Boundary terms in a cluster bound for the symmetric periodic Anderson model on the diamond lattice at n = 2

Spin-½ electrons move on an infinite three-dimensional lattice with sites A and B in each cell. Each site i also has a second orbital, labelled i′. Each cell's bonds, with the far end's cell offset in brackets, are A–B, B–A(1,0,0), B–A(0,1,0), B–A(0,0,1). Each site has four bonds.

  H = −Σ_bonds t T_ij + Σ_sites [(U₂/2) q_i′² − v T_ii′],

with T_ij = Σ_σ (c†_iσ c_jσ + h.c.) and q_i = n_i − 1. Here t = 1, U₂ = 4 and v = 1.5. There are n = 2 electrons per site, or 4 per cell, and e is the ground-state energy per site.

Take the cluster A000 B000 A001, with sites numbered 1 to 3 in that order. Sites are named by position, so B100 is site B of cell (1,0,0). Which equalities between the means of equivalent operators raise its lower bound on e most, starting from equal weights?

Bounds are rounded outwards (lower ones down, upper ones up). Gaps and percentages come from the printed numbers.

Averaging a ground state over the lattice's symmetries keeps its energy and gives equivalent terms equal means. All sites are equivalent. So if a cluster operator h has the same total coefficient, for each type of term, as one cell of H, then 2e = ⟨h⟩, which is at least the lowest level λ of h over all sectors of particle number and Sᶻ. Particle–hole symmetry makes a chemical potential unnecessary. A cluster's means refer to the lowest state of h, or to a mixture if there are several. The cluster has the bonds 12 23. Equal weights give
  h = −(T_11′ + T_22′ + T_33′) − 2(T_12 + T_23) + (4/3)(q_1′² + q_2′² + q_3′²),
and e ≥ −3.7992. The largest sector has 400 states. Some of the means that should agree are (uncertified)
  q_1′² 0.249, q_2′² 0.133;
  T_11′ 1.319, T_22′ 0.779.

Upper bounds come from trial states. Uncorrelated sites, filled at random so as to minimize just the on-site terms, have energy about −2.1623. A Hartree–Fock state (local spins up to 0.31 per orbital, hardly any net spin) gives e ≤ −2.6426. Separate rods holding 5/8 of the bonds, in matrix-product states of bond dimension 50, give e ≤ −2.5724. A gap is the distance from a lower bound to −2.6426, relative to the energy −2.1623 + 2.6426 = 0.4803 gained over the uncorrelated sites.

If operators F and G are equivalent in the lattice, a multiple of F − G may be added to h, and the best one forces ⟨F⟩ = ⟨G⟩. Below, operators are averaged over the permutations generated by (1 3). We write S_i for the spin at i, X_ij = Σ_σ (c†_iσ c_jσ + h.c.)(n_i,−σ − ½), Y_ij = Σ_σ (c†_iσ c_jσ + h.c.)(n_i,−σ − n_j,−σ)², S_ij = ½ c†_i σ c_j + h.c. (σ being the Pauli matrices) and R_kij = c†_k↑ c†_k↓ (c_i↓ c_j↑ + c_j↓ c_i↑) + h.c. For the five types of operator whose means disagree most, among simple ones on up to three orbitals, imposing just the most violated relation gives
  Y_11′ − Y_22′, with mean 0.567: e ≥ −3.5656;
  T_11′ − T_22′, with mean 0.540: e ≥ −3.6370;
  q_2² T_11′ − q_1² T_22′, with mean 0.329: e ≥ −3.6471;
  R_11′2 − R_212′, with mean 0.166: e ≥ −3.7355;
  q_2 T_12′ − q_1 T_1′2, with mean 0.166: e ≥ −3.7451.
Each step below makes such trials and keeps the best, reoptimizing all coefficients. An arrow is a translation, and ~ another symmetry.
step | F | G | their sites | ⟨F⟩, ⟨G⟩ before | both after | lower bound | its rise as a share of the starting gap
1 | Y_11′ | Y_22′ | A000 ~ B000 | 1.068, 0.501 | 0.774 | −3.5656 | 20%
2 | X_2′1 | X_1′2 | B000 A000 ~ A000 B000 | 0.166, 0.037 | 0.100 | −3.5248 | 3.5%
3 | S_2·S_2′ | S_1·S_1′ | B000 ~ A000 | −0.173, −0.248 | −0.174 | −3.5098 | 1.3%
4 | T_11′ | T_22′ | A000 ~ B000 | 1.074, 0.965 | 1.070 | −3.4911 | 1.6%
5 | S_1′·S_12′ | S_2′·S_1′2 | A000 B000 ~ B000 A000 | 0.329, 0.252 | 0.263 | −3.4846 | 0.6%
6 | R_11′2 | R_212′ | A000 B000 ~ B000 A000 | 0.305, 0.287 | 0.293 | −3.4823 | 0.2%
7 | q_2′² T_12 | q_1′² T_12 | B000 A000 ~ A000 B000 | 0.155, 0.145 | 0.145 | −3.4797 | 0.2%
8 | q_2² S_1·S_2′ | q_1² S_1′·S_2 | B000 A000 ~ A000 B000 | −0.001, −0.013 | −0.014 | −3.4781 | 0.1%
9 | q_1′ T_12′ | q_2′ T_1′2 | A000 B000 ~ B000 A000 | 0.113, 0.104 | 0.103 | −3.4775 | 0.1%

Steps 1, 2, 3, 5, 6, 7, 8 and 9 bring in operators that h did not contain. Rounded to three decimals, the final certificate adds to h
  0.103(Y_11′ − Y_22′) + 2.129(X_2′1 − X_1′2) + 0.53(S_2·S_2′ − S_1·S_1′) + 1.066(T_11′ − T_22′) + 0.082(S_1′·S_12′ − S_2′·S_1′2) + 0.633(R_11′2 − R_212′) + 1.075(q_2′² T_12 − q_1′² T_12) + 0.202(q_2² S_1·S_2′ − q_1² S_1′·S_2) + 0.238(q_1′ T_12′ − q_2′ T_1′2).
With 0, 1, 2, … electrons the lowest levels are about 4.00, −0.39, −5.00, −5.91, −6.75, −6.955, −6.955, −6.955, −6.75, −5.91, −5.00, −0.39, 4.00. The proved minimum gives e ≥ −6.9553/2 ≥ −3.4777. A separate certificate, not shown, has less rounded coefficients, and its own minimum over all particle numbers gives −3.4775.

Optimizing the weights of H's terms imposes 2 relations and gives −3.5602. Whole families (on any orbitals, primed or not), with P_ij = c†_i↑ c†_i↓ c_j↓ c_j↑ + h.c., add to that:
family | more relations | lower bound | share of that gap closed
+ X_ij | 2 | −3.4838 | 8.3%
+ q_k² T_ij | 4 | −3.5076 | 5.7%
+ q_k² S_i·S_j | 6 | −3.5199 | 4.4%
+ S_i·S_j | 2 | −3.5213 | 4.2%
+ P_ij | 2 | −3.5308 | 3.2%
+ q_i q_j | 2 | −3.5402 | 2.2%
+ Y_ij | 1 | −3.5461 | 1.5%
+ q_i² | 1 | −3.5479 | 1.3%
+ q_i² q_j² | 2 | −3.5505 | 1.1%
+ S_k·S_ij | 2 | −3.5522 | 0.9%
+ R_kij | 2 | −3.5593 | 0.1%
+ the families on up to two orbitals together | 12 | −3.4759 | 9.2%
+ the families on up to three orbitals together | 28 | −3.4724 | 10%
The first eight families' largest mismatches at the optimized weights are X_2′1 0.181 against X_1′2 0.025; q_2² T_11′ 0.489 against q_1² T_22′ 0.308; q_1² S_2·S_2′ −0.021 against q_2² S_1·S_1′ −0.121; S_2·S_2′ −0.161 against S_1·S_1′ −0.272; P_1′2 −0.001 against P_12′ −0.030; q_1′ q_2 −0.001 against q_1 q_2′ −0.030; Y_11′ 0.840 against Y_22′ 0.719; q_2² 0.485 against q_1² 0.388.
The family q_k T_ij, with two relations, gains next to nothing alone and has no row. The last row took 0.7 s from a warm start, and the nine chosen relations reach 98% of its gain over their starting point.

The gap 0.8298 of the best bound splits among the terms of H by the difference of their uncertified means:
term | coefficient per site | mean in the bound | in the best trial state | part of the gap
q_i′² | 2 | 0.1822 | 0.3096 | 0.255
T_ii′ | −1.5 | 1.0387 | 1.3255 | −0.430
T_ij | −2 | 1.1394 | 0.6368 | 1.005

Result: −3.4724 ≤ e ≤ −2.6426, a gap of 173%. The lower bound comes from adding the families on up to three orbitals together, by a separate certificate that is not shown.